Eight s and d bosons between the U(5), O(6) and SU(3) limits: the lowest L = 6 level

In the interacting boson model of a nucleus, eight bosons occupy one s and five d states. With n_d the number of d bosons, d̃_m = (−1)^m d_(−m) and T_k = [d† × d̃] coupled to rank k,
H = 40 n_d − Q·Q − n_d², Q = d†s + s†d̃ − 0.8 (√7/2) T₂,
in units of the quadrupole strength. Bound E, the lowest energy with angular momentum L = 6.

After allowing for any numerical error, bounds are rounded outwards (lower ones down, upper ones up), and gaps come from the printed numbers. In the pair matrices, diagonal elements are rounded down, and the others away from zero.

Q = 0.2 Q′ + 0.8 Q″ mixes generators of O(6) and SU(3), so Q·Q = 0.2 Q′·Q′ + 0.8 Q″·Q″ − 0.28 T₂·T₂. In the labels σ of O(6) and τ of O(5), Q′·Q′ = σ(σ + 4) − τ(τ + 3), while Q″·Q″ = C/2 − 3L(L + 1)/8 with the SU(3) Casimir C = λ² + μ² + λμ + 3λ + 3μ, and T₂·T₂ = [4n_d(n_d + 5) − 4τ(τ + 3) + L(L + 1)]/14. So at L = 6, H = f − 0.2 σ(σ + 4) − 0.4 C, with f = 40.4 n_d − 0.92 n_d² + 0.12 τ(τ + 3) + 13.44, and E is at least the sum of the parts' minima. This L allows τ = 3, 4, 5, 6, 7, … with n_d = τ, τ + 2, …, and f is least at n_d = 3, τ = 3. With σ ≤ 8 and C ≤ 16·19 (at λ = 16, μ = 0), E ≥ 128.52 − 19.2 − 121.6 ≥ −12.28. The first two parts both conserve τ, and together are tridiagonal in n_d, since σ(σ + 4) = 8·12 − P†P with P = d̃·d̃ − s². At τ = 3 the diagonal is (113.32, 181, 244.52) and the off-diagonal −0.2·(√440, √312), with no eigenvalue below 113.06. Next, τ = 4 has none below 146.69, τ = 5 none below 179.12 and τ = 6 none below 210.35, nor do the remaining τ. So E ≥ 113.06 − 121.6 ≥ −8.54.

H is also a sum over 28 pairs, once one-body terms are shared among 7 partners. On the pair states (s², d²) of spin 0, (sd, d²) of spin 2 and d² of spin 4, the pair Hamiltonian, rounded so that its lowest eigenvalues can only fall, is [−1.4286, −4.4722; −4.4722, 6.2971], [2.5542, 2.9934; 2.9934, 9.0171] and 7.8971, with lowest eigenvalues ≥ −3.4753, 1.3807 and 7.8971. So E ≥ 28·(−3.4753) ≥ −97.31. Fixing ⟨L·L⟩ = 42 gives −23.73. That optimum is no state, since its unrounded moments give ⟨|d†s − s†d̃|²⟩ ≈ −11.

Squares of one-body operators can't be negative, so they can be subtracted from H first, as can any multiple of L·L − 42, which vanishes in this sector. The best choice, rounded, is O₁†·O₁ + 0.93 (L·L − 42), with O₁ = −0.4 d†s + 1.5 s†d̃ + 0.1 (√7/2) T₂. The pair matrices become [−0.2622, −1.7889; −1.7889, 16.575], [0.3039, 2.7876; 2.7876, 13.7575] and −0.4, with lowest eigenvalues ≥ −0.4502, −0.2509 and −0.4. So E ≥ 28·(−0.4502) ≥ −12.61. Unrounded, the bound is −12.09. Reoptimized, it falls to −23.73 without the squares of rank 2, while any other one kind can be left out to these digits.

The lowest L = 6 states of the three symmetry limits, and diagonalization (52 states), give upper bounds. The relaxations' moments are uncertified.
source | bound on E | ⟨n_d⟩ | ⟨n_d²⟩ | ⟨Q·Q⟩
U(5) vibrator | ≤ 47.73 | 3.00 | 9.00 | 63.28
O(6) γ-soft rotor | ≤ 58.11 | 4.11 | 18.31 | 88.04
SU(3) rotor | ≤ 68.08 | 5.44 | 31.17 | 118.53
diagonalization | ≤ 30.28 | 3.51 | 12.98 | 97.04
with squares (30 ms) | ≥ −12.09 | 1.49 | 10.86 | 60.82
pairs and L·L (30 ms) | ≥ −23.73 | 1.88 | 15.08 | 84.04
So −8.54 ≤ E ≤ 30.28, with the lower bound from the tridiagonal matrices. Relative to the quadrupole energy 97.04, the gaps are 44% for the separate Casimirs, 40% for the tridiagonal bound, 56% for pairs with ⟨L·L⟩ fixed and 44% with squares. Those last two fix only the mean of L·L, and mixing 21/136 of the true L = 16 level into the L = 0 one meets that at the energy (21/136)·221.12 + (115/136)·(−50.40) ≈ −8.47, which no positivity condition could exclude.

Two lower bounds and the upper bound, for even L up to 8:
L | tridiagonal | with squares | E ≤
0 | −129.91 | −50.78 | −50.40
2 | −90.85 | −45.38 | −26.13
4 | −50.39 | −32.52 | 0.54
6 | −8.54 | −12.09 | 30.28
8 | 34.69 | 15.89 | 63.08
E(2) − E(0) lies between 5.02 and 24.65, and the ratio [E(4) − E(0)]/[E(2) − E(0)] between 0.73 and 10.15.